Raising a lower bound a few operators at a time: 11 electrons in 7 orbitals of HOO···F···H with F 1.46 Å from O2 and 1.57 Å from H5

The reacting complex HOO···F···H, with F 1.46 Å from O2 and 1.57 Å from H5, in a straight line. We keep 11 electrons in 7 localized ROHF/6-31G orbitals of the doublet, and freeze the other 16. Filled in the mean field: 1 = s(F), 2 = s(O2), 3 = σ(F–O2), 4 = p(F), 5 = p(O2). Half filled: 6 = s(H5). Empty: 7 = σ*(F–O2).

Let a_p and b_p remove an up and a down electron from orbital p, and E_pq = a_p†a_q + b_p†b_q. Then H = Σ h_pq E_pq + ½ Σ (pq|rs) (E_pq E_rs − δ_qr E_ps) is defined by these rounded integrals, with h_pq = h_qp and (pq|rs) = (qp|rs) = (rs|pq). Any others are set to zero. That can drop small repulsion integrals. With that and the rounding, this H is only a model of the active space. Energies are in millihartree.
h11 = −6781, h22 = −5824, h33 = −6371, h44 = −6085, h55 = −5420, h66 = −3102, h77 = −5707, h12 = 25, h13 = −431, h16 = 343, h17 = −127, h23 = −334, h26 = −39, h27 = 343, h36 = −257, h37 = −374, h45 = −21, h67 = 614
(11|11) = 932, (11|22) = 300, (11|33) = 637, (11|44) = 878, (11|55) = 315, (11|66) = 350, (11|77) = 606, (22|22) = 880, (22|33) = 516, (22|44) = 316, (22|55) = 779, (22|66) = 203, (22|77) = 575, (33|33) = 716, (33|44) = 646, (33|55) = 533, (33|66) = 283, (33|77) = 674, (44|44) = 928, (44|55) = 334, (44|66) = 319, (44|77) = 604, (55|55) = 832, (55|66) = 207, (55|77) = 576, (66|66) = 581, (66|77) = 295, (77|77) = 682
(13|13) = 77, (14|14) = 172, (16|16) = 15, (17|17) = 76, (23|23) = 44, (25|25) = 143, (26|26) = 9, (27|27) = 72, (34|34) = 34, (35|35) = 23, (36|36) = 25, (37|37) = 234, (47|47) = 24, (57|57) = 27, (67|67) = 53
(11|13) = −23, (11|16) = −66, (11|17) = −64, (11|23) = 8, (11|26) = 16, (11|27) = −57, (11|36) = −15, (11|37) = 256, (11|45) = −9, (11|67) = −11, (22|13) = 21, (22|16) = −22, (22|17) = 45, (22|23) = −8, (22|26) = −30, (22|27) = 26, (22|36) = 85, (22|37) = −184, (22|67) = −118, (33|12) = −10, (33|13) = 66, (33|16) = −48, (33|17) = 48, (33|23) = 44, (33|26) = 14, (33|27) = −70, (33|36) = 38, (33|37) = 72, (33|67) = −80, (44|13) = 31, (44|16) = −69, (44|17) = −10, (44|23) = 12, (44|26) = 15, (44|27) = −59, (44|36) = −11, (44|37) = 241, (44|45) = −8, (44|67) = −26, (55|12) = −10, (55|13) = 25, (55|16) = −23, (55|17) = 46, (55|23) = 24, (55|26) = −12, (55|27) = −13, (55|36) = 83, (55|37) = −176, (55|67) = −115, (66|13) = −31, (66|16) = 31, (66|17) = −23, (66|26) = 16, (66|27) = −14, (66|36) = −52, (66|37) = 36, (66|67) = 89, (77|12) = −9, (77|13) = 37, (77|16) = −46, (77|17) = 33, (77|23) = 27, (77|27) = −50, (77|36) = 45, (77|37) = 28, (77|67) = −82
(13|16) = −8, (13|17) = 73, (13|23) = 8, (13|27) = −9, (13|37) = 17, (13|67) = −20, (14|25) = 11, (14|34) = 30, (14|35) = 9, (14|46) = −21, (14|47) = 14, (16|36) = −8, (16|37) = −22, (16|67) = 14, (17|37) = −15, (17|67) = −22, (23|26) = 18, (23|27) = −53, (23|37) = −17, (25|34) = 9, (25|35) = 23, (25|57) = −20, (26|27) = −24, (26|37) = 8, (27|37) = −13, (34|47) = 27, (35|56) = 8, (35|57) = −24, (36|37) = −47, (36|67) = −31, (37|67) = 39, (56|57) = −9

E₀ is the lowest energy of this finite-basis H for 11 electrons with total spin 1/2. ⟨H⟩ is linear in the moments γ_pq = ⟨E_pq⟩ and Γ(pq|rs) = ⟨E_pq E_rs⟩ − δ_qr γ_ps, the spin-free one- and two-electron reduced density matrices (RDMs). As H is real, we can take the state to be real, with γ_pq = γ_qp and Γ(pq|rs) = Γ(rs|pq) = Γ(qp|sr). Minimizing ⟨H⟩ over all values of the moments that meet a chosen set of necessary conditions is a semidefinite program, and gives a lower bound (the variational 2-RDM method, or bootstrap).

Our operators are the excitations E_pq, the triplet excitations M_pq = √6 b_p†a_q, the singlet pairs S_pq = b_q a_p + b_p a_q, the triplet pairs T_pq = √6 a_q a_p, the hole pairs S† and T†, and c_p = √2 a_p and c†. The square roots only clear fractions. Averaging a state over all directions of its spin leaves γ and Γ unchanged, so we always do so, for trial states too. Then γ and Γ determine the averages of our operators' products. Normal ordering gives
⟨E_pq†E_rs⟩ = δ_pr γ_qs + Γ(qp|rs)
⟨S_pq†S_rs⟩ = Γ(pr|qs) + Γ(ps|qr)
⟨T_pq†T_rs⟩ = Γ(pr|qs) − Γ(ps|qr)
For holes, add 2δ_pq w_rs + 2δ_rs w_pq − δ_ps w_rq − δ_rq w_ps to each Γ(pq|rs), where w = δ − γ.

The N-representability conditions that we impose are:
- Sum rules, two for the number of electrons and one for the total spin: Σ γ_pp = 11, Σ_r Γ(pq|rr) = 10γ_pq and Σ Γ(pq|qp) = −40.
- Box bounds: 0 ≤ γ_pp ≤ 2, 0 ≤ Γ(pp|qq) ≤ 4, and any other γ is within ±1 and Γ within ±2.
- ⟨A†A⟩ ≥ 0 for each single operator A above.
- The square O†O has ⟨O†O⟩ ≥ 0 for every real combination O of the operators in a chosen basis, so that their moment matrix ⟨A†B⟩ is positive semidefinite. It has a block for each type of operator, and the constant 1 counts as type E. Complete blocks give the P (S, T), Q (S†, T†) and G (E, M) conditions.

This H is small enough to diagonalize, so we do that first. To make a trial state, we take the main kets of the exact lowest state, and optimize and round their amplitudes. This trial state, which we don't normalize, gives an upper bound. In its kets, pq creates the singlet pair a_p†b_q† + a_q†b_p†, pp creates a_p†b_p†, and a lone p creates a_p†.
ψ = 500|11 22 33 44 55 6⟩ − 98|11 22 44 55 77 6⟩ + 36|11 22 36 44 55 7⟩ − 24|11 22 44 55 66 7⟩ + 24|11 22 44 55 77 3⟩ − 21|11 23 44 55 77 6⟩ − 20|13 22 44 55 77 6⟩ − 18|11 33 44 55 77 6⟩ − 14|22 33 44 55 77 6⟩ + 12|11 22 37 44 55 6⟩ − 12|16 22 33 44 55 7⟩ − 10|11 22 33 44 77 6⟩ − 9|22 33 44 55 77 1⟩ − 7|11 22 33 55 77 6⟩ − 7|11 23 44 55 66 7⟩ − 7|11 33 44 55 66 7⟩ + 6|11 33 44 55 67 2⟩ − 4|11 22 33 44 66 7⟩ + 3|12 33 44 55 77 6⟩ + 3|17 22 44 55 66 3⟩
Its energy is U ≈ −37133.629, and its correlation energy, counted from its first ket, is 63. The orbitals hold 1.99, 1.99, 1.91, 2.00, 2.00, 1.00 and 0.11 electrons. By the gap we mean U minus the lower bound, and by a gain or loss a rise or fall of the lower bound. We also solve with complete blocks beforehand, and use that bound and E₀ to judge our progress and decide when to stop.

We start from 49 operators, and add 18 by a quick search that, after each solve, takes the candidate with the highest estimated gain per operator. That gives this basis:
Complete blocks: M
Block E: E11, E16, E17, E22, E27, E33, E36, E37, E44, E55, E66, E67, E73, E76, E77
Block S†: S36†, S66†, S67†
The bound is then −37300.7.

At each step we look for single operators or small groups that would rule out the current minimizer, and shortlist them, mainly by cheap estimates that use ψ. We try each candidate by solving again, and keep the one that raises the bound most per operator. Those that we show or work through are picked afterwards: the winner, and a sample that favours large gains and violations. Choices are made before rounding, and ties or very near ties are broken arbitrarily. Gains, losses and computed bounds follow from the rounded gaps, so a very small gain or loss shows as zero. Moments, matrix entries, weights and other diagnostics are each rounded from unrounded values, so they can disagree in the last digits, or show as zero when small. Numbers are computed in floating point unless they are called proved. Proved bounds are rounded outwards, and the windows between them come from the printed numbers, as do percentages. By the minimizer we mean the optimal moments, taken near their analytic centre if they aren't unique.

The dual solution is a certificate: it writes ⟨H⟩ as the bound plus nonnegative terms, such as weighted squares. A term's slack is its value in ψ, so the slacks add up to the gap and show where the bound, or ψ, falls short. In a tight certificate, an operator's square can therefore have a large weight only if the operator nearly annihilates ψ. A certificate's split into squares isn't unique, so squares that we quote in different places can come from different splits. If a square averages to −v at the minimizer, forcing it up to zero should raise the bound by about kv²/2, where k is its stiffness. A new operator often gains more than that, since it allows other squares too. One extra solve gives the stiffness of every square: 1/k = gᵀ(∇²Φ)⁻¹g, where g is the gradient of that average with respect to the independent moments, and Φ = −μ Σ log det is the interior-point solver's barrier, summed over the blocks and scalar inequalities, at the central path's point with μ = gap/200.

Step 1. The gap is 167.1. We try 31 candidates, and show 9.
Terms with most slack, taking at most one from each block: the square of M17 + 0.81 M13 − 0.46 M44 − 0.4 M66 + … with weight 32 has 34; the square of E37 − 0.75 E55 − 0.73 E22 + 0.71 E11 + … with weight 192 has 34.
(a) The minimizer has Γ(22|33) = 3.16 (3.80 in ψ), γ66 = 1.19 (1.00 in ψ), Γ(26|36) = 0.120 (0.00 in ψ; coefficient 0 in ⟨H⟩), γ22 = 1.85, γ33 = 1.69, Γ(23|32) = −1.61 and Γ(66|66) = 0.42. For O = S23† − 0.9 S66†,
⟨O†O⟩ = [2 − γ22 − γ33 + Γ(22|33) + Γ(23|32)] + 0.81[4 − 4γ66 + 2Γ(66|66)] − 3.6Γ(26|36) = 0.01 + 0.06 − 0.43 = −0.36, against 0.015 in ψ.
Adding S23† would give the enlarged matrix the lowest eigenvalue −0.20, whose eigenvector's square has stiffness 180, which suggests a gain of 3.6. It gains 2.5. The new minimizer satisfies this square mainly by moving Γ(26|36) from 0.120 to 0.025.
(b) The minimizer has Γ(33|55) = 2.89 (3.81 in ψ) and Γ(22|44) = 3.31 (3.99 in ψ). For A = T24† and B = T35†,
⟨A†A⟩ = 6 − 3γ22 − 3γ44 + Γ(22|44) − Γ(24|42) = 0
⟨A†B⟩ = Γ(23|45) − Γ(25|43) = 0.74, ⟨B†B⟩ = 6 − 3γ33 − 3γ55 + Γ(33|55) − Γ(35|53) = 0.17
So O = A − 0.9B has ⟨O†O⟩ = −1.2, against 0 in ψ.
Adding T24† and T35† would give eigenvalue −0.66 and stiffness 23, so we expect 5.0. They gain 4.3.
(c) The minimizer has Γ(17|71) = −0.77 (−0.10 in ψ; coefficient 76 in ⟨H⟩, counting every term with this moment), Γ(13|71) = −0.19 (0.02 in ψ; coefficient 146 in ⟨H⟩), γ37 = 0.01, γ77 = 0.88, Γ(13|31) = −1.65, Γ(13|72) = 0.15, Γ(17|72) = 0.00 and Γ(27|72) = −0.73. For O = E13 + 0.7 E17 − 0.5 E27,
⟨O†O⟩ = [γ33 + Γ(13|31)] + 0.49[γ77 + Γ(17|71)] + 0.25[γ77 + Γ(27|72)] + 1.4[γ37 + Γ(13|71)] − Γ(13|72) − 0.7Γ(17|72) = 0.04 + 0.05 + 0.04 − 0.25 − 0.15 + 0.00 = −0.27, against 0.010 in ψ.
Adding E13 would give eigenvalue −0.30 and stiffness 370, so we expect 17. It gains 32.3.
Gains from other candidates: E26 → 16.7; E62 → 15.1; S25†, S35† and S57† → 24.1; S33† → 5.6; S37† → 4.3; T24†, T34† and T35† → 5.1.
We keep E13, which moves an electron from σ(F–O2) to s(F). Since E13 puts an electron into the nearly full s(F), it nearly annihilates ψ, and its square averages to only 0.0090 there. The new certificate has E13 in the square of E13 + 0.91 E17 − 0.6 E66 + 0.47 E33 + …, with weight 103, and its cross terms with E13 supply 97 of the coefficient 132 of Γ(13|33) in ⟨H⟩.

Step 2. The gap is 134.8. We try 31 candidates, and show 9.
Slack in each block or other part of the certificate, leaving out any that rounds to zero: single operators 1, E 34, M 99, S† 1.
The minimizer has Γ(26|55) = 0.25 (0.01 in ψ; coefficient −24 in ⟨H⟩), Γ(26|44) = −0.22 (0.01 in ψ; coefficient 30 in ⟨H⟩), Γ(26|62) = −1.15 (−1.00 in ψ; coefficient 9 in ⟨H⟩), γ44 = 1.80, γ55 = 1.72, γ66 = 1.15, Γ(44|44) = 1.61, Γ(44|55) = 3.04 and Γ(55|55) = 1.43. For O = E26 + 0.5 E44 − 0.5 E55,
⟨O†O⟩ = [γ66 + Γ(26|62)] + 0.25[γ44 + Γ(44|44)] + 0.25[γ55 + Γ(55|55)] + Γ(26|44) − Γ(26|55) − 0.5Γ(44|55) = 0.00 + 0.85 + 0.79 − 0.22 − 0.25 − 1.52 = −0.35, against 0.004 in ψ.
Adding E26 would give eigenvalue −0.43 and stiffness 120, so we expect 11. It gains 16.4.
Other candidates:
add | lowest eigenvector of the enlarged matrix | eigenvalue −v | eigenvector's square in ψ | k | kv²/2 | gain
E23 | 0.7 E23 − 0.4 E27 − 0.3 E66 − 0.3 E37 + … | −0.26 | 0.012 | 340 | 11 | 21.1
E32 | 0.6 E32 − 0.4 E66 − 0.4 E37 − 0.3 E27 + … | −0.14 | 0.051 | 340 | 3.3 | 7.0
E63 | 0.4 E36 + 0.4 E63 − 0.4 E67 − 0.3 E37 + … | −0.20 | 0.20 | 360 | 7.2 | 18.9
E71 | 0.8 E17 + 0.3 E55 + 0.3 E13 + 0.2 E71 + … | −0.049 | 0.071 | 2100 | 2.5 | 9.7
S25†, S35†, S57† | 0.6 S35† + 0.6 S25† − 0.5 S57† | −0.48 | <0.001 | 290 | 33 | 23.7
S27† | 0.8 S27† + 0.6 S66† − 0.09 S67† + 0.09 S36† | −0.082 | 0.010 | 220 | 0.7 | 1.3
S55† | 0.7 S55† + 0.6 S66† + 0.3 S36† − 0.09 S67† | −0.40 | 0.015 | 30 | 2.4 | 3.0
T24†, T35†, T46† | 0.7 T24† − 0.5 T35† − 0.4 T46† | −0.75 | <0.001 | 24 | 6.8 | 8.2
We keep E23, which moves an electron from σ(F–O2) to s(O2). Since E23 puts an electron into the nearly full s(O2), it nearly annihilates ψ, and its square averages to only 0.011 there. The new certificate has E23 in the square of E27 − 0.91 E23 + 0.84 E37 − 0.48 E33 + …, with weight 56, and its cross terms with E23 supply −101 of the coefficient −106 of Γ(23|72) in ⟨H⟩.

Step 3. The gap is 113.7. We try 31 candidates, and show 7.
The minimizer has γ66 = 1.140 (1.00 in ψ), Γ(22|33) = 3.39 (3.80 in ψ), Γ(26|36) = 0.056 (0.00 in ψ; coefficient 0 in ⟨H⟩), γ22 = 1.89, γ33 = 1.79, Γ(23|32) = −1.66 and Γ(66|66) = 0.288. For O = S66† − 0.9 S23†,
⟨O†O⟩ = [4 − 4γ66 + 2Γ(66|66)] + 0.81[2 − γ22 − γ33 + Γ(22|33) + Γ(23|32)] − 3.6Γ(26|36) = 0.016 + 0.041 − 0.202 = −0.145, against 0.016 in ψ.
Adding S23† would give eigenvalue −0.084 and stiffness 120, so we expect 0.4. It gains 0.4.
Other candidates:
add | eigenvector | −v | in ψ | k | kv²/2 | gain
E26 | 0.7 E26 − 0.4 E55 + 0.3 E44 − 0.3 E27 + … | −0.45 | 0.033 | 130 | 13 | 20.4
E63 | 0.5 E36 + 0.4 E63 + 0.3 E55 − 0.3 E27 + … | −0.16 | 0.16 | 390 | 5.0 | 15.2
S22†, S55†, S77† | 0.7 S55† + 0.5 S22† + 0.4 S66† + 0.3 S77† + … | −0.94 | 0.32 | 73 | 32 | 36.8
S27† | 0.7 S27† + 0.6 S66† − 0.3 S36† + 0.06 S67† | −0.073 | 0.0018 | 300 | 0.8 | 1.6
S55† | 0.7 S55† + 0.6 S66† + 0.3 S36† − 0.1 S67† | −0.45 | 0.022 | 50 | 5.1 | 6.2
T24†, T46† | 0.7 T24† − 0.7 T46† | −0.42 | <0.001 | 47 | 4.1 | 4.9
We keep E26, which moves an electron from s(H5) to s(O2). The new certificate has E26 in the square of E27 − 0.75 E23 − 0.72 E26 + 0.37 E55 + …, with weight 46, and its cross terms with E26 supply all of the coefficient −24 of Γ(26|55) in ⟨H⟩.

Step 4. The gap is 93.3. We try 31 candidates, and show 10.
Slack by part: E 26, M 67.
Terms with most slack: the square of E37 − 0.79 E22 + 0.77 E11 − 0.66 E55 + … with weight 241 has 17; the square of M27 + 0.41 M32 + 0.3 M77 − 0.28 M23 + … with weight 41 has 15.
(a) The minimizer has Γ(36|44) = 0.18 (−0.03 in ψ; coefficient −22 in ⟨H⟩) and Γ(55|55) = 1.54 (2.00 in ψ). For A = E36, B = E44, C = E55 and D = E63,
⟨A†A⟩ = γ66 + Γ(36|63) = 0.250
⟨A†B⟩ = Γ(36|44) = 0.176, ⟨B†B⟩ = γ44 + Γ(44|44) = 3.508
⟨A†C⟩ = Γ(36|55) = −0.070, ⟨B†C⟩ = Γ(44|55) = 3.215, ⟨C†C⟩ = γ55 + Γ(55|55) = 3.315
⟨A†D⟩ = Γ(36|36) = −0.199, ⟨B†D⟩ = Γ(36|44) = 0.176, ⟨C†D⟩ = Γ(36|55) = −0.070, ⟨D†D⟩ = γ33 + Γ(36|63) = 0.95
So O = A − 0.8B + 0.8C + 0.4D has ⟨O†O⟩ = −0.057, against 0.21 in ψ.
Adding E63 would give eigenvalue −0.13 and stiffness 590, so we expect 5.0. It gains 16.6.
(b) The minimizer has Γ(55|55) = 1.54 (2.00 in ψ) and Γ(35|65) = −0.13 (0.00 in ψ; coefficient 16 in ⟨H⟩). For A = S55†, B = S66† and C = S36†,
⟨A†A⟩ = 4 − 4γ55 + 2Γ(55|55) = 0
⟨A†B⟩ = 2Γ(56|56) = 0.19, ⟨B†B⟩ = 4 − 4γ66 + 2Γ(66|66) = 0.04
⟨A†C⟩ = 2Γ(35|65) = −0.26, ⟨B†C⟩ = −2γ36 + 2Γ(36|66) = 0.07, ⟨C†C⟩ = 2 − γ33 − γ66 + Γ(33|66) + Γ(36|63) = 0.19
So O = A − 0.7B + 0.6C has ⟨O†O⟩ = −0.55, against 0.015 in ψ.
Adding S55† would give eigenvalue −0.36 and stiffness 14, so we expect 0.9. It gains 2.9.
Gains from other candidates: E12 → 2.5; E32 → 6.7; S12† → 0.1; S13† → 0.2; S16† → 0.5; S33† → 1.9; S33†, S55† and S77† → 20.7; T36† and T37† → 3.7.
We keep E63, which moves an electron from σ(F–O2) to s(H5).

Step 5. The gap is 76.7. We try 31 candidates, and show 12.
(a) The minimizer has Γ(55|55) = 1.59 (2.00 in ψ), Γ(56|56) = −0.12 (0.00 in ψ; coefficient 0 in ⟨H⟩), γ55 = 1.794, γ66 = 1.08 and Γ(66|66) = 0.23. For O = S55† + 0.8 S66†,
⟨O†O⟩ = [4 − 4γ55 + 2Γ(55|55)] + 0.64[4 − 4γ66 + 2Γ(66|66)] + 3.2Γ(56|56) = 0.00 + 0.09 − 0.38 = −0.29, against 0.008 in ψ.
Adding S55† would give eigenvalue −0.25 and stiffness 20, so we expect 0.6. It gains 3.7.
(b) The minimizer has Γ(55|55) = 1.59 (2.00 in ψ) and Γ(57|57) = −0.36 (−0.04 in ψ; coefficient 27 in ⟨H⟩). For A = S55†, B = S22† and C = S77†,
⟨A†A⟩ = 4 − 4γ55 + 2Γ(55|55) = 0
⟨A†B⟩ = 2Γ(25|25) = −0.18, ⟨B†B⟩ = 4 − 4γ22 + 2Γ(22|22) = 0
⟨A†C⟩ = 2Γ(57|57) = −0.71, ⟨B†C⟩ = 2Γ(27|27) = −0.47, ⟨C†C⟩ = 4 − 4γ77 + 2Γ(77|77) = 2.54
So O = A + 0.8B + 0.4C has ⟨O†O⟩ = −0.75, against 0.47 in ψ.
Adding S22†, S55† and S77† would give eigenvalue −0.69 and stiffness 33, so we expect 7.9. They gain 26.4, and separately they gain 1.5, 3.7 and 0.0.
Gains from other candidates: E21 → 2.1; E25, E34 and E43 → 1.7; E71 → 6.8; E72 → 6.9; S12† → 0.0; S13† → 0.1; S23† → 0.1; S33†, S55† and S77† → 15.8; S45† → 0.1; T27† and T37† → 1.9.
We keep S22†, S55† and S77†.

Step 6. The gap is 50.3. We try 27 candidates, and show 11.
Terms with most slack: the square of E37 + 0.73 E11 − 0.72 E22 − 0.65 E55 + … with weight 250 has 10; the square of M17 + 0.5 M13 − 0.4 M31 − 0.25 M44 + … with weight 66 has 10.
(a) The minimizer has Γ(55|55) = 1.79 (2.00 in ψ), Γ(35|75) = 0.081 (0.00 in ψ; coefficient −48 in ⟨H⟩), γ77 = 0.40 (0.11 in ψ), γ33 = 1.85, γ55 = 1.893, Γ(33|77) = 0.52 and Γ(37|73) = −0.23. For O = S55† − 0.9 S37†,
⟨O†O⟩ = [4 − 4γ55 + 2Γ(55|55)] + 0.81[2 − γ33 − γ77 + Γ(33|77) + Γ(37|73)] − 3.6Γ(35|75) = 0.01 + 0.03 − 0.29 = −0.25, against 0.006 in ψ.
Adding S37† would give eigenvalue −0.19 and stiffness 300, so we expect 5.4. It gains 8.5.
(b) The minimizer has Γ(36|36) = −0.13 (0.00 in ψ; coefficient 25 in ⟨H⟩), Γ(33|33) = 1.76 (1.89 in ψ), Γ(67|67) = −0.20 (0.00 in ψ; coefficient 53 in ⟨H⟩), γ66 = 1.04, Γ(37|37) = −0.39, Γ(66|66) = 0.13 and Γ(77|77) = 0.29. For O = S33† + 0.9 S66† + 0.3 S77†,
⟨O†O⟩ = [4 − 4γ33 + 2Γ(33|33)] + 0.81[4 − 4γ66 + 2Γ(66|66)] + 0.09[4 − 4γ77 + 2Γ(77|77)] + 3.6Γ(36|36) + 1.2Γ(37|37) + 1.08Γ(67|67) = 0.12 + 0.08 + 0.27 − 0.47 − 0.47 − 0.22 = −0.69, against 0.057 in ψ.
Adding S33† would give eigenvalue −0.39 and stiffness 35, so we expect 2.7. It gains 6.2.
(c) The minimizer has Γ(44|44) = 1.80 (2.00 in ψ), Γ(34|34) = −0.09 (0.01 in ψ; coefficient 34 in ⟨H⟩), γ11 = 1.96, γ44 = 1.900, Γ(11|11) = 1.92, Γ(13|13) = −0.04 and Γ(14|14) = −0.04. For O = S44† + 0.7 S11† + 0.7 S33†,
⟨O†O⟩ = [4 − 4γ44 + 2Γ(44|44)] + 0.49[4 − 4γ11 + 2Γ(11|11)] + 0.49[4 − 4γ33 + 2Γ(33|33)] + 2.8Γ(14|14) + 2.8Γ(34|34) + 1.96Γ(13|13) = 0.00 + 0.00 + 0.06 − 0.11 − 0.25 − 0.08 = −0.38, against 0.11 in ψ.
Adding S11†, S33† and S44† would give eigenvalue −0.71 and stiffness 24, so we expect 6.0. They gain 22.4, and separately they gain 3.9, 6.2 and 4.2.
Gains from other candidates: E14 and E34 → 2.4; E71 → 5.5; E72 → 2.7; S23† → 1.1; S33† and S44† → 14.3; S44† → 4.2; S45† → 0.8; T24† and T35† → 1.4.
We keep S37†, which puts a singlet pair into σ(F–O2) and σ*(F–O2).

Step 7. The gap is 41.8. We try 27 candidates, and show 9.
Slack by part: single operators 1.0, E 11.9, M 27.0, S† 1.9.
(a) The minimizer has Γ(36|36) = −0.13 (0.00 in ψ; coefficient 25 in ⟨H⟩), Γ(67|67) = −0.19 (0.00 in ψ; coefficient 53 in ⟨H⟩), Γ(33|33) = 1.80 (1.89 in ψ), γ33 = 1.87, γ66 = 1.02, γ77 = 0.33, Γ(37|37) = −0.39, Γ(66|66) = 0.10 and Γ(77|77) = 0.24. For O = S33† + 0.8 S66† + 0.3 S77†,
⟨O†O⟩ = [4 − 4γ33 + 2Γ(33|33)] + 0.64[4 − 4γ66 + 2Γ(66|66)] + 0.09[4 − 4γ77 + 2Γ(77|77)] + 3.2Γ(36|36) + 1.2Γ(37|37) + 0.96Γ(67|67) = 0.12 + 0.08 + 0.28 − 0.42 − 0.47 − 0.18 = −0.59, against 0.056 in ψ.
Adding S33† would give eigenvalue −0.39 and stiffness 36, so we expect 2.7. It gains 4.6.
(b) The minimizer has Γ(47|47) = −0.30 (−0.03 in ψ; coefficient 24 in ⟨H⟩) and Γ(44|44) = 1.84 (2.00 in ψ). For A = S44†, B = S33†, C = S11† and D = S77†,
⟨A†A⟩ = 4 − 4γ44 + 2Γ(44|44) = 0
⟨A†B⟩ = 2Γ(34|34) = −0.16, ⟨B†B⟩ = 4 − 4γ33 + 2Γ(33|33) = 0.13
⟨A†C⟩ = 2Γ(14|14) = −0.07, ⟨B†C⟩ = 2Γ(13|13) = −0.06, ⟨C†C⟩ = 4 − 4γ11 + 2Γ(11|11) = 0
⟨A†D⟩ = 2Γ(47|47) = −0.59, ⟨B†D⟩ = 2Γ(37|37) = −0.79, ⟨C†D⟩ = 2Γ(17|17) = −0.37, ⟨D†D⟩ = 4 − 4γ77 + 2Γ(77|77) = 3.15
So O = A + 0.9B + 0.6C + 0.4D has ⟨O†O⟩ = −1.0, against 0.15 in ψ.
Adding S11†, S33† and S44† would give eigenvalue −0.67 and stiffness 23, so we expect 5.2. They gain 22.7, and separately they gain 7.3, 4.6 and 6.4.
Gains from other candidates: E46 and E56 → 0.5; E71 → 4.6; S11† → 7.3; S12† → 0.1; S17† → 1.6; S44† → 6.4; T23† and T45† → 0.8.
We keep S11†, S33† and S44†. To see why S33† and S77† go together, note that S33†|11 22 44 55 77 6⟩ = S77†|11 22 33 44 55 6⟩. These kets have amplitudes −98 and 500 in ψ, so they cancel in S33† + 0.2 S77†. Its square averages to 0.0087 in ψ, against 0.15 for S33† alone. The new certificate has S33† in the square of S33† + 0.46 S11† + 0.4 S37† + 0.28 S77† + …, with weight 53, and its cross terms with S33† supply 59 of the coefficient 234 of Γ(37|37) in ⟨H⟩.

Step 8. The gap is 19.14. We try 23 candidates, and show 9.
Slack by part: single operators 0.5, E 8.1, M 8.7, S† 1.8.
Terms with most slack: the square of E37 − 0.7 E55 − 0.63 E22 + 0.63 E44 + … with weight 217 has 4.8; the square of M33 − 0.76 M67 − 0.73 M16 + 0.59 M13 + … with weight 15 has 3.7.
add | eigenvector | −v | in ψ | k | kv²/2 | gain
E71 | 0.7 E17 − 0.4 E37 + 0.3 E55 + 0.06 E71 + … | −0.0058 | 0.0058 | 29000 | 0.49 | 1.71
E72 | 0.7 E27 − 0.4 E44 − 0.3 E37 + 0.06 E72 + … | −0.0059 | 0.0041 | 30000 | 0.52 | 1.33
S33, S66, S77 | 0.8 S66 + 0.6 S77 + 0.1 S33 | −0.24 | 0.027 | 41 | 1.2 | 1.11
S66, S77 | 0.8 S66 + 0.6 S77 | −0.20 | 0.071 | 38 | 0.76 | 0.75
S13† | 0.7 S13† − 0.6 S66† + 0.2 S44† + 0.2 S33† + … | −0.059 | 0.011 | 160 | 0.28 | 1.93
S17† | 0.7 S17† + 0.5 S44† + 0.4 S37† + 0.3 S55† + … | −0.015 | 0.0006 | 920 | 0.10 | 1.03
S23† | 0.7 S23† + 0.6 S55† + 0.3 S44† + 0.2 S33† + … | −0.028 | 0.0032 | 670 | 0.26 | 0.89
S46†, S56† | 0.7 S46† + 0.7 S56† | −0.10 | <0.001 | 74 | 0.37 | 0.28
T46†, T56† | 0.7 T46† − 0.7 T56† | −0.19 | 0.001 | 11 | 0.20 | 0.18
We keep S13†, which puts a singlet pair into s(F) and σ(F–O2). The new certificate has S13† in the square of S13† + 0.47 S33† + 0.22 S22† − 0.06 S11† + …, with weight 135, and its cross terms with S13† supply −220 of the coefficient −862 of γ13 in ⟨H⟩.

Step 9. The gap is 17.21. We try 22 candidates, and show 8.
add | eigenvector | −v | in ψ | k | kv²/2 | gain
E21 | 0.6 E16 + 0.4 E13 + 0.3 E36 + 0.3 E21 + … | −0.0011 | 0.0047 | 8100 | <0.01 | 0.05
E46, E56 | 0.7 E46 + 0.7 E56 | −0.18 | <0.001 | 29 | 0.47 | 0.39
E61 | 0.5 E37 − 0.5 E66 + 0.4 E27 − 0.04 E61 + … | −0.0019 | 0.0071 | 24000 | 0.04 | 0.28
E71 | 0.6 E17 − 0.5 E37 − 0.3 E44 + 0.06 E71 + … | −0.0060 | 0.0044 | 39000 | 0.70 | 2.04
E72 | 0.7 E27 − 0.4 E37 + 0.4 E55 + 0.06 E72 + … | −0.0061 | 0.0044 | 37000 | 0.69 | 1.45
S33, S66, S77 | 0.7 S66 + 0.7 S77 + 0.1 S33 | −0.26 | 0.028 | 41 | 1.4 | 1.14
S66, S77 | 0.8 S66 + 0.6 S77 | −0.21 | 0.074 | 38 | 0.84 | 0.76
T46†, T56† | 0.7 T46† − 0.7 T56† | −0.20 | 0.001 | 13 | 0.26 | 0.24
We keep E71, which moves an electron from s(F) to σ*(F–O2).

Step 10. The gap is 15.17. We try 21 candidates, and show 7.
add | eigenvector | −v | in ψ | k | kv²/2 | gain
E12 | 0.5 E12 + 0.5 E37 − 0.4 E22 + 0.3 E44 + … | −0.0021 | 0.0033 | 7300 | 0.02 | 0.07
E62 | 0.6 E37 + 0.3 E66 − 0.3 E22 + 0.06 E62 + … | −0.0032 | 0.0064 | 19000 | 0.10 | 0.46
E72 | 0.7 E27 − 0.4 E37 + 0.4 E55 + 0.06 E72 + … | −0.0063 | 0.0038 | 35000 | 0.69 | 1.47
S66, S77 | 0.8 S66 + 0.6 S77 | −0.22 | 0.074 | 37 | 0.90 | 0.80
S26† | 0.7 S26† + 0.4 S37† + 0.3 S55† + 0.3 S66† + … | −0.018 | 0.0050 | 860 | 0.14 | 0.40
S27† | 0.7 S27† − 0.6 S55† − 0.2 S66† + 0.2 S37† + … | −0.024 | 0.0044 | 990 | 0.29 | 0.80
T46†, T56† | 0.7 T46† − 0.7 T56† | −0.18 | 0.001 | 15 | 0.24 | 0.22
We keep E72, which moves an electron from s(O2) to σ*(F–O2).

Step 11. The gap is 13.70. We try 20 candidates, and show 9.
Terms with most slack: the square of E66 + 0.75 E37 + 0.64 E67 − 0.59 E55 + … with weight 149 has 3.1; the square of M13 + 0.98 M33 − 0.94 M67 − 0.74 M16 + … with weight 10 has 3.1; the square of S22† + 0.97 S11† + 0.75 S55† + 0.71 S33† + … with weight 43 has 1.0.
(a) The minimizer has Γ(55|55) = 1.95 (2.00 in ψ) and Γ(25|35) = −0.014 (−0.002 in ψ; coefficient 46 in ⟨H⟩). For A = S55† and B = S23†,
⟨A†A⟩ = 4 − 4γ55 + 2Γ(55|55) = 0.006
⟨A†B⟩ = 2Γ(25|35) = −0.028, ⟨B†B⟩ = 2 − γ22 − γ33 + Γ(22|33) + Γ(23|32) = 0.012
So O = A + 0.9B has ⟨O†O⟩ = −0.035, against 0.0013 in ψ.
Adding S23† would give eigenvalue −0.027 and stiffness 560, so we expect 0.20. It gains 1.08.
(b) The minimizer has Γ(45|66) = 0.084 (0.00 in ψ; coefficient 0 in ⟨H⟩), γ55 = 1.975, γ66 = 0.99, Γ(45|54) = −1.960, Γ(45|55) = 0.01, Γ(55|55) = 1.95, Γ(55|66) = 1.95 and Γ(66|66) = 0.01. For O = E45 − 0.8 E66 + 0.4 E55,
⟨O†O⟩ = [γ55 + Γ(45|54)] + 0.64[γ66 + Γ(66|66)] + 0.16[γ55 + Γ(55|55)] − 1.6Γ(45|66) + 0.8Γ(45|55) − 0.64Γ(55|66) = 0.015 + 0.640 + 0.628 − 0.134 + 0.008 − 1.248 = −0.091, against 0.004 in ψ.
Adding E45 would give eigenvalue −0.074 and stiffness 96, so we expect 0.26. It gains 0.44.
(c) The minimizer has Γ(67|67) = −0.17 (0.00 in ψ; coefficient 53 in ⟨H⟩), Γ(33|33) = 1.89, Γ(36|36) = 0.04, Γ(37|37) = −0.37 and Γ(77|77) = 0.12. For O = S66 + 0.9 S77 + 0.1 S33,
⟨O†O⟩ = 2Γ(66|66) + 1.62Γ(77|77) + 0.02Γ(33|33) + 3.6Γ(67|67) + 0.4Γ(36|36) + 0.36Γ(37|37) = 0.02 + 0.19 + 0.04 − 0.61 + 0.02 − 0.13 = −0.47, against 0.070 in ψ.
Adding S33, S66 and S77 would give eigenvalue −0.27 and stiffness 42, so we expect 1.5. They gain 1.20.
Gains from other candidates: E54 → 0.35; S66 and S77 → 0.84; S12† → 0.21; S27† → 0.88; S45† → 0.40; T27† and T37† → 0.57.
We keep S23†, which puts a singlet pair into s(O2) and σ(F–O2).

Step 12. The gap is 12.62. We try 19 candidates, and show 9.
Slack by part: single operators 0.8, E 5.1, M 5.7, S† 1.0.
(a) The minimizer has Γ(13|23) = 0.008 (0.002 in ψ; coefficient 16 in ⟨H⟩) and Γ(17|27) = −0.001 (−0.011 in ψ; coefficient 0 in ⟨H⟩). For A = S12†, B = S33† and C = S77†,
⟨A†A⟩ = 2 − γ11 − γ22 + Γ(11|22) + Γ(12|21) = 0.002
⟨A†B⟩ = 2Γ(13|23) = 0.015, ⟨B†B⟩ = 4 − 4γ33 + 2Γ(33|33) = 0.165
⟨A†C⟩ = 2Γ(17|27) = −0.003, ⟨B†C⟩ = 2Γ(37|37) = −0.749, ⟨C†C⟩ = 4 − 4γ77 + 2Γ(77|77) = 3.55
So O = A − 0.8B − 0.17C has ⟨O†O⟩ = −0.017, against 0.0069 in ψ.
Adding S12† would give eigenvalue −0.015 and stiffness 490, so we expect 0.06. It gains 0.23.
(b) The minimizer has Γ(67|67) = −0.17 (0.00 in ψ; coefficient 53 in ⟨H⟩), Γ(66|66) = 0 and Γ(77|77) = 0.11. For O = S66 + 0.7 S77,
⟨O†O⟩ = 2Γ(66|66) + 0.98Γ(77|77) + 2.8Γ(67|67) = 0.00 + 0.11 − 0.48 = −0.37, against 0.10 in ψ.
Adding S66 and S77 would give eigenvalue −0.25 and stiffness 39, so we expect 1.2. They gain 1.21.
(c) The minimizer has γ77 = 0.16 (0.11 in ψ) and Γ(27|72) = −0.15 (−0.10 in ψ; coefficient 72 in ⟨H⟩). For A = S27† and B = S55†,
⟨A†A⟩ = 2 − γ22 − γ77 + Γ(22|77) + Γ(27|72) = 0
⟨A†B⟩ = 2Γ(25|75) = 0.012, ⟨B†B⟩ = 4 − 4γ55 + 2Γ(55|55) = 0.006
So O = A − 0.8B has ⟨O†O⟩ = −0.015, against 0.0023 in ψ.
Adding S27† would give eigenvalue −0.016 and stiffness 1200, so we expect 0.15. It gains 0.66.
Gains from other candidates: E31 → 0.63; E45 → 0.32; E46 and E56 → 0.25; S33, S66 and S77 → 1.63; S16† → 0.38; T16† and T37† → 0.26.
We keep S27†, which puts a singlet pair into s(O2) and σ*(F–O2).

Step 13. The gap is 11.96. We try 19 candidates, and show 7.
add | eigenvector | −v | in ψ | k | kv²/2 | gain
E45 | 0.7 E45 − 0.6 E66 + 0.2 E33 + 0.2 E77 + … | −0.042 | 0.0067 | 82 | 0.07 | 0.19
E54 | 0.7 E54 − 0.5 E66 + 0.2 E33 − 0.2 E16 + … | −0.043 | 0.0081 | 93 | 0.09 | 0.24
S33, S66, S77 | 0.7 S66 + 0.7 S77 + 0.1 S33 | −0.28 | 0.028 | 47 | 1.8 | 2.00
S66, S67 | 0.9 S66 + 0.4 S67 | −0.025 | 0.0029 | 440 | 0.14 | 0.26
S66, S77 | 0.8 S66 + 0.6 S77 | −0.24 | 0.074 | 44 | 1.3 | 1.52
S16† | 0.7 S16† − 0.4 S44† − 0.3 S33† − 0.2 S22† + … | −0.015 | 0.0045 | 1300 | 0.15 | 0.44
T16†, T37† | 0.7 T37† + 0.7 T16† | −0.019 | 0.0051 | 1000 | 0.18 | 0.27
We keep S66 and S77.

Step 14. The gap is 10.44. We try 30 candidates, and show 10.
add | eigenvector | −v | in ψ | k | kv²/2 | gain
E31 | 0.5 E66 + 0.4 E11 − 0.3 E36 + 0.2 E31 + … | −0.0035 | 0.0040 | 23000 | 0.14 | 0.58
E32 | 0.5 E17 + 0.4 E22 − 0.4 E23 + 0.2 E32 + … | −0.0037 | 0.0027 | 20000 | 0.14 | 0.65
E45 | 0.7 E45 − 0.6 E66 + 0.2 E33 + 0.2 E77 + … | −0.059 | 0.0044 | 91 | 0.16 | 0.32
E46, E47 | 0.7 E47 + 0.7 E46 | −0.028 | 0.0003 | 470 | 0.18 | 0.30
S33 | 0.7 S66 + 0.7 S77 + 0.1 S33 | −0.047 | 0.028 | 590 | 0.65 | 0.48
S67 | 0.8 S66 + 0.5 S67 + 0.4 S77 | −0.064 | 0.020 | 510 | 1.0 | 1.10
S16† | 0.7 S16† − 0.4 S44† − 0.3 S55† − 0.3 S33† + … | −0.019 | 0.0040 | 1100 | 0.20 | 0.62
S45† | 0.7 S45† − 0.6 S33† + 0.2 S13† + 0.2 S23† + … | −0.066 | 0.0021 | 63 | 0.14 | 0.43
T34†, T35† | 0.7 T34† + 0.7 T35† | −0.062 | 0 | 99 | 0.19 | 0.35
T46†, T56† | 0.7 T46† − 0.7 T56† | −0.14 | 0.001 | 14 | 0.14 | 0.19
We keep S67, which takes a singlet pair from s(H5) and σ*(F–O2). The new certificate has S67 in the square of S66 + 0.64 S67 + 0.32 S77, with weight 19, and its cross terms with S67 supply 48 of the coefficient 178 of Γ(66|67) in ⟨H⟩.

In tables, O combines the new operators, and perhaps some already in the basis, so that its square has a negative average at the minimizer.

Steps 15 to 21, showing only what we keep:
step | gap | add | O | ⟨O†O⟩ | in ψ | gain
15 | 9.34 | S16† | S16† − 0.8 S44† + 0.5 S66† | −0.022 | 0.0039 | 0.78
16 | 8.56 | E31 | (no short one found with round coefficients and a sizeable violation) | – | – | 0.62
17 | 7.94 | E32 | (no short one found with round coefficients and a sizeable violation) | – | – | 0.57
18 | 7.37 | E62 | (no short one found with round coefficients and a sizeable violation) | – | – | 0.62
19 | 6.75 | S17† | S17† + 0.9 S44† + 0.04 S77† | −0.0076 | 0.0010 | 0.41
20 | 6.34 | S45† | S45† − 0.9 S33† − 0.2 S77† | −0.079 | 0.0091 | 0.29
21 | 6.05 | E61 | (no short one found with round coefficients and a sizeable violation) | – | – | 0.27

With 26 operators added, the bound is −37139.41 and the gap is 5.78. We stop here to keep the program small.

To judge what completing one block would gain, we can add up kv²/2 over the negative eigenvectors that it would have at the last minimizer:
block | lowest eigenvalue | Σ kv²/2 | gain
E | −0.047 | 0.22 | 0.84
S | −0.027 | 0.33 | 0.49
S† | −0.047 | 0.37 | 1.41
T | 0.061 | 0 | 0.00
T† | −0.077 | 0.21 | 1.38
Completing every block, which gives all of P, Q and G, would leave a gap of 2.284. Adding the T1 and T2 conditions as well, ⟨O†O + OO†⟩ ≥ 0 for every cubic O, would leave 0.353.

The sum-of-squares certificate for the conditions that we chose, rounded to rational numbers and verified in exact arithmetic, proves E₀ ≥ −37139.41. These are some of its main squares:
weight | operator | slack
268 | E37 + 0.61 E44 − 0.57 E22 − 0.57 E55 + … | 1.1
187 | E66 + 0.54 E67 − 0.39 E13 − 0.35 E36 + … | 0.8
143 | S22† + 0.27 S55† − 0.26 S37† − 0.22 S27† + … | 0.1
119 | S11† + 0.4 S44† + 0.38 S13† + 0.38 S37† + … | 0.2
110 | E23 − 0.67 E27 + 0.36 E33 + 0.29 E26 + … | 0.2
71 | M37 + 0.52 M11 − 0.4 M22 + 0.29 M27 + … | 0.6
Note that E22|11 22 33 44 55 6⟩ = E44|11 22 33 44 55 6⟩. So this ket of ψ is annihilated by E22 − E44. Its square averages to 0.010 in ψ, against 4.0 for E22 alone.

With the trial state, we have proved −37139.41 ≤ E₀ ≤ −37133.62, a window of 5.79, or 9.2% of ψ's correlation energy. Our earlier diagonalization gave E₀ ≈ −37133.93, so the lower bound is off by 5.48 and the upper by 0.31.